Projector identities for a valence-bond solid on a graph of five sites and five bonds

H is a sum over bonds i–j of polynomials in x = Sᵢ·Sⱼ (ħ = 1). Enclose its lowest eigenvalue E₀ for
  (a) spins 1, 1, 1, 5/2, 3/2, with x² + 4x on 1–2, 1–3; 2x² + 11x on 2–4, 3–4; 4x on 4–5
  (b) spins 1, 1, 1, 2, 1, with x² + 5x on 1–2, 1–3; x² + 4x on 2–4, 3–4; x on 4–5
  (c) spins 1, 1, 1, 3/2, 1/2, with x² + 4x on 1–2, 1–3; 2x² + 9x on 2–4, 3–4; 4x on 4–5
  (d) spins 1, 1, 1, 3/2, 1/2, with x² + 3x on 1–2, 1–3; 2x² + 6x on 2–4, 3–4; 4x on 4–5

Bounds are rounded outwards (lower ones down, upper ones up). Percentages come from the rounded numbers as printed.

(a) On a bond of total spin S, x = [S(S+1) − sᵢ(sᵢ+1) − sⱼ(sⱼ+1)]/2, which gives each term's whole spectrum:
bonds | S | x | term
1–2, 1–3 | 0, 1, 2 | −2, −1, 1 | −4, −3, 5
2–4, 3–4 | 3/2, 5/2, 7/2 | −7/2, −1, 5/2 | −14, −9, 40
4–5 | 1, 2, 3, 4 | −21/4, −13/4, −1/4, 15/4 | −21, −13, −1, 15
The least values give E₀ ≥ 2·(−4) + 2·(−14) − 21 = −57.

Following Affleck, Kennedy, Lieb and Tasaki, split each spin s into 2s spins ½, put m singlets on each bond, and symmetrize each site. A bond then has S ≤ sᵢ + sⱼ − m. Expanding this state in coherent states shows that its ⟨x⟩ is (sᵢ + 1)(sⱼ + 1) times the mean of Ωᵢ·Ωⱼ for unit vectors with the weight Π(1 − Ωᵢ·Ωⱼ)ᵐ. On a bond in no loop, that mean is −m/(m + 2). On a loop of L single bonds it is (u + uᴸ⁻¹)/(1 + 3uᴸ), with u = −1/3. In the valence-bond state,
  1–2, 1–3: m = 1 and S ≤ 1, so (x + 2)(x + 1) = x² + 3x + 2 vanishes and the term is −2 + x, with ⟨x⟩ = 2·2·(−5/14) = −10/7
  2–4, 3–4: m = 1 and S ≤ 5/2, so (2x + 7)(x + 1) = 2x² + 9x + 7 vanishes and the term is −7 + 2x, with ⟨x⟩ = 2·(7/2)·(−5/14) = −5/2
  4–5: m = 3 and S ≤ 1, so x = −21/4 and the term is −21
This gives ⟨H⟩ = 2·(−24/7) + 2·(−12) − 21 = −363/7 ≤ −51.8571.

Hence −57 ≤ E₀ ≤ −51.8571, a gap of 17% of the combined range of the leftover multiples of x (30). Numerically (uncertified) E₀ ≈ −52.8417, so the lower bound has 81% of the slack.

(b) The spectra are
bonds | S | x | term
1–2, 1–3 | 0, 1, 2 | −2, −1, 1 | −6, −4, 6
2–4, 3–4 | 1, 2, 3 | −3, −1, 2 | −3, −3, 12
4–5 | 1, 2, 3 | −3, −1, 2 | −3, −1, 2
The least values give E₀ ≥ 2·(−6) + 2·(−3) − 3 = −21.

In the valence-bond state,
  1–2, 1–3: m = 1 and S ≤ 1, so (x + 2)(x + 1) = x² + 3x + 2 vanishes and the term is −2 + 2x, with ⟨x⟩ = 2·2·(−5/14) = −10/7
  2–4, 3–4: m = 1 and S ≤ 2, so (x + 3)(x + 1) = x² + 4x + 3 vanishes and the term is −3
  4–5: m = 2 and S ≤ 1, so x = −3 and the term is −3
This gives ⟨H⟩ = 2·(−34/7) + 2·(−3) − 3 = −131/7 ≤ −18.7142.

Hence −21 ≤ E₀ ≤ −18.7142, a gap of 19% of the combined range of the leftover multiples of x (12). Numerically E₀ ≈ −18.7785, so the lower bound has 97% of the slack.

(c) The spectra are
bonds | S | x | term
1–2, 1–3 | 0, 1, 2 | −2, −1, 1 | −4, −3, 5
2–4, 3–4 | 1/2, 3/2, 5/2 | −5/2, −1, 3/2 | −10, −7, 18
4–5 | 1, 2 | −5/4, 3/4 | −5, 3
The least values give E₀ ≥ 2·(−4) + 2·(−10) − 5 = −33.

In the valence-bond state,
  1–2, 1–3: m = 1 and S ≤ 1, so (x + 2)(x + 1) = x² + 3x + 2 vanishes and the term is −2 + x, with ⟨x⟩ = 2·2·(−5/14) = −10/7
  2–4, 3–4: m = 1 and S ≤ 3/2, so (2x + 5)(x + 1) = 2x² + 7x + 5 vanishes and the term is −5 + 2x, with ⟨x⟩ = 2·(5/2)·(−5/14) = −25/14
  4–5: m = 1 and S ≤ 1, so x = −5/4 and the term is −5
This gives ⟨H⟩ = 2·(−24/7) + 2·(−60/7) − 5 = −29.

Hence −33 ≤ E₀ ≤ −29, a gap of 18% of the combined range of the leftover multiples of x (22). Numerically E₀ ≈ −29.3646, so the lower bound has 91% of the slack.

(d) The spectra are
bonds | S | x | term
1–2, 1–3 | 0, 1, 2 | −2, −1, 1 | −2, −2, 4
2–4, 3–4 | 1/2, 3/2, 5/2 | −5/2, −1, 3/2 | −5/2, −4, 27/2
4–5 | 1, 2 | −5/4, 3/4 | −5, 3
The least values give E₀ ≥ 2·(−2) + 2·(−4) − 5 = −17.

In the valence-bond state,
  1–2, 1–3: m = 1 and S ≤ 1, so (x + 2)(x + 1) = x² + 3x + 2 vanishes and the term is −2
  2–4, 3–4: m = 1 and S ≤ 3/2, so (2x + 5)(x + 1) = 2x² + 7x + 5 vanishes and the term is −5 − x, with ⟨x⟩ = 2·(5/2)·(−5/14) = −25/14
  4–5: m = 1 and S ≤ 1, so x = −5/4 and the term is −5
This gives ⟨H⟩ = 2·(−2) + 2·(−45/14) − 5 = −108/7 ≤ −15.4285.

Hence −17 ≤ E₀ ≤ −15.4285, a gap of 20% of the combined range of the leftover multiples of x (8). Numerically E₀ ≈ −15.5211, so the lower bound has 94% of the slack.